Charge transfer with four strictly correlated electrons on 7 sites of a triangular lattice

A finite lattice model has four electrons, at most one per site. Along two unit vectors at 60°, the sites are A (2,0), B (0,1), C (1,1), D (2,1), E (0,2), F (1,2), G (2,2):

     A
  B C D
   E F G

The gate-screened pair energy 120(1/r − 1/√(r² + 9)) is rounded to w = 82, 35, 27, 15 at squared distances r² = 1, 3, 4, 7. For 0 ≤ x ≤ 0.8 the mean occupations are ρ = A 0.9, B 0.4, C 1 − x, D 0.7, E 0.2 + x, F 0.4, G 0.4. A plan is a mixture of configurations (lists of occupied sites) with these means, and V(x) is the least mean repulsion of any plan.

The pair energies are
   B  C  D  E  F  G
A 35 82 82 27 35 27
B    82 27 82 35 15
C       82 82 82 35
D          35 82 82
E             82 27
F                82

Lower bounds. For a potential u on the sites, let c be the least of repulsion minus summed u over the 35 configurations. Averaging over a plan gives V(x) ≥ c + Σ u_i ρ_i(x), a line of slope u_E − u_C. Each u below is optimal at the stated x, and a configuration that attains c is in brackets.
1. At x = 0, u = (63, 8, 157, 110, 12, 67, 0) has c = 276 − 228 = 48 (ABCG) and Σuρ = 323.1 − 145x, so V ≥ 371.1 − 145x.
2. At x = 0.8, u = (20, 8, 75, 75, 55, 63, 0) has c = 288 − 158 = 130 (ABDE) and Σuρ = 184.9 − 20x, so V ≥ 314.9 − 20x.
3. Lines 1 and 2 cross at x ≈ 0.45, where u = (47, 8, 110, 110, 55, 63, 0) has c = 288 − 220 = 68 (ABDE) and Σuρ = 268.7 − 55x, so V ≥ 336.7 − 55x.
4. Lines 1 and 3 cross at x ≈ 0.38, where u = (55, 0, 149, 118, 20, 75, 8) has c = 296 − 248 = 48 (ABDF) and Σuρ = 318.3 − 129x, so V ≥ 366.3 − 129x.
5. Lines 2 and 3 cross at x ≈ 0.62, where u = (20, 8, 83, 83, 55, 63, 0) has c = 288 − 166 = 122 (ABDE) and Σuρ = 198.5 − 28x, so V ≥ 320.5 − 28x.

Upper bounds. At both ends, and wherever the highest line changes, a plan attains it:
x = 0: 0.4 ACDF + 0.3 ABCG + 0.2 ACDE + 0.1 BCDG costs 0.4·445 + 0.3·276 + 0.2·390 + 0.1·323 = 371.1.
Lines 1 and 4, x = 4.8/16 = 0.3: 0.3 ABDF + 0.3 ACEG + 0.2 ACDE + 0.1 ACDF + 0.1 BCDG costs 0.3·296 + 0.3·280 + 0.2·390 + 0.1·445 + 0.1·323 = 327.6.
Lines 4 and 3, x = 29.6/74 = 0.4: 0.4 ABDF + 0.3 ACEG + 0.2 ACDE + 0.1 CDEG costs 0.4·296 + 0.3·280 + 0.2·390 + 0.1·343 = 314.7.
Lines 3 and 5, x = 16.2/27 = 0.6: 0.3 ACEG + 0.2 ABDE + 0.2 ABDF + 0.2 ADEF + 0.1 CDEG costs 0.3·280 + 0.2·288 + 0.2·296 + 0.2·343 + 0.1·343 = 303.7.
Lines 5 and 2, x = 5.6/8 = 0.7: 0.3 ACEG + 0.3 ADEF + 0.2 ABDE + 0.1 ABDF + 0.1 BDEG costs 0.3·280 + 0.3·343 + 0.2·288 + 0.1·296 + 0.1·268 = 300.9.
x = 0.8: 0.4 ADEF + 0.2 ABDE + 0.2 ACEG + 0.1 ABEG + 0.1 BDEG costs 0.4·343 + 0.2·288 + 0.2·280 + 0.1·213 + 0.1·268 = 298.9.
Mixing neighbouring plans attains it in between, so V is exact throughout. Its greatest sag below its end-to-end chord is 20.3, and relative to that the largest gap was 30% with 2 lines, 6.5% with 3 and 3.0% with 4.

At a kink two potentials are optimal, so their difference stops a combination of counts n from fluctuating:
x | slope | in every optimal plan
0.3 | −145 → −129 | n(ABC) = 2
0.4 | −129 → −55 | 43n(E) + 16n(B) − 4n(F) − 31n(C) = 12, and also n(BC) = 1
0.6 | −55 → −28 | n(ACD) = 2
0.7 | −28 → −20 | n(CD) = 1
For any bias b between −129 and −55, V(x) − bx is least at x = 0.4.